Is there a gap in a four-state chain with the moves 02 ↔ 11 and 03 ↔ 12?

Each site of an infinite chain has the states |0⟩, |1⟩, |2⟩, |3⟩, and H = Σhᵢ, where hᵢ acts on 2 consecutive sites as P₁ + P₂ + P₃, with orthogonal projectors on
P₁: |02⟩ − |11⟩
P₂: 2|03⟩ − |12⟩
P₃: |21⟩
Bound Δ, the infimum of the positive spectrum over all finite defects and domain walls between zero-energy states.

All bounds are rounded outwards (lower ones down, upper ones up). The percentage width comes from the printed bounds.

The moves conserve the count N(1) + 2N(2) + 3N(3). Up to period 3, the repeating patterns on which no term acts are 0, 2, 3, 01, 13, 23, 001, 013, 133, 223 and 233.

Upper bounds. H maps a finite defect in such patterns only to other shapes and positions of it, and any positive level among these is at least Δ. A search of thousands of defects for low levels gave these examples:
- …222 02 000… and …222 11 000… form a closed class, which stays in place. On it 2H = [[1,−1], [−1,3]]. Here the lowest level is (2 − √2)/2 ≤ 0.2929.
- …000 21 000…, …000 111 000… and …000 102 000… form a closed class, which stays in place. On it 2H = [[3,−1,0], [−1,2,−1], [0,−1,1]]. Here the lowest level is (2 − √3)/2 ≤ 0.1340.
- …000 10 222…, …000 111 222…, …000 21 222…, …000 203 222… and …000 1103 222… form a closed class, which stays in place. On it 10H = [[5,−5,0,0,0], [−5,12,−5,0,−4], [0,−5,17,−4,0], [0,0,−4,13,−5], [0,−4,0,−5,13]]. Here the lowest level is at most 0.128258.

On 3 sites, h₁+h₂ splits the strings on which it acts into connected classes:
002 011 (and 8 more with this spectrum): [[1,−1], [−1,1]]/2, eigenvalues 0, 1
021 102 111: [[3,0,−1], [0,1,−1], [−1,−1,2]]/2, characteristic polynomial (x − 1)(4x² − 8x + 1), eigenvalues (2 − √3)/2, 1, (2 + √3)/2
022 103 112: [[5,0,−5], [0,8,−4], [−5,−4,7]]/10, characteristic polynomial x(10x² − 20x + 9), eigenvalues 0, (10 − √10)/10, (10 + √10)/10
031 121 (and 1 more with this spectrum): [[4,−2], [−2,6]]/5, characteristic polynomial 5x² − 10x + 4, eigenvalues (5 − √5)/5, (5 + √5)/5
202 211: [[1,−1], [−1,3]]/2, characteristic polynomial 2x² − 4x + 1, eigenvalues (2 − √2)/2, (2 + √2)/2
210 (and 3 more with this spectrum): 1

Lower bounds. Let εₘ be the least nonzero level of m consecutive terms with open ends. Terms more than 1 apart commute, so their products are ≥ 0, and ‖h‖ ≤ 1. Squaring the block and adding its translates, as Knabe did, then gives Δ ≥ (mεₘ − 1)/(m − 1), which no length below makes positive. More flexibly, a semidefinite program makes Σᵢⱼhᵢhⱼ/(m − |i − j|) − γΣhᵢ/m + Y⊗1 − 1⊗Y ≥ 0 on the block, where Y acts on the excited states of m − 1 terms, within each class of strings that they connect. Over all translates Y cancels and only distant products are missing, so H² ≥ γH and Δ ≥ γ.
m | largest matrix | εₘ ≥ | in the class of | unknowns in Y | γ | seconds
2 | 3 | 0.1339 | 021 | 3 | fails (≈ −0.61) | 0.03
3 | 5 | 0.1282 | 0203 | 31 | 0.104 | 0.3
4 | 8 | 0.1282 | 00203 | 206 | 0.128257 | 1
5 | 13 | 0.1282 | 000203 | – | not run | 0.3

What mattered at m = 4. Each version of that inequality is limited by a worst block state (uncertified), whose products at distance 0, 1, … add up to about the best γ, in units of its energy. With Y = 0 it has 18, 29, 32, 21% of its energy on successive terms (averaged over degenerate states), whereas Y forces equal shares.
version | % of its energy in the leading parts of h | products by distance | γ
Y = 0 | P₁: 67, P₃: 33 | 1.000, −1.155, ≈0, ≈0 | none
no products beyond distance 1 | P₁: 55, P₃: 36, P₂: 9 | 1.0000, −0.9589 | 0.0410
full | P₁: 57, P₃: 39, P₂: 4 | 1.000, −0.917, 0.045, ≈0 | 0.128257

So 0.128257 ≤ Δ ≤ 0.128258, a width of under 0.001% of the upper bound.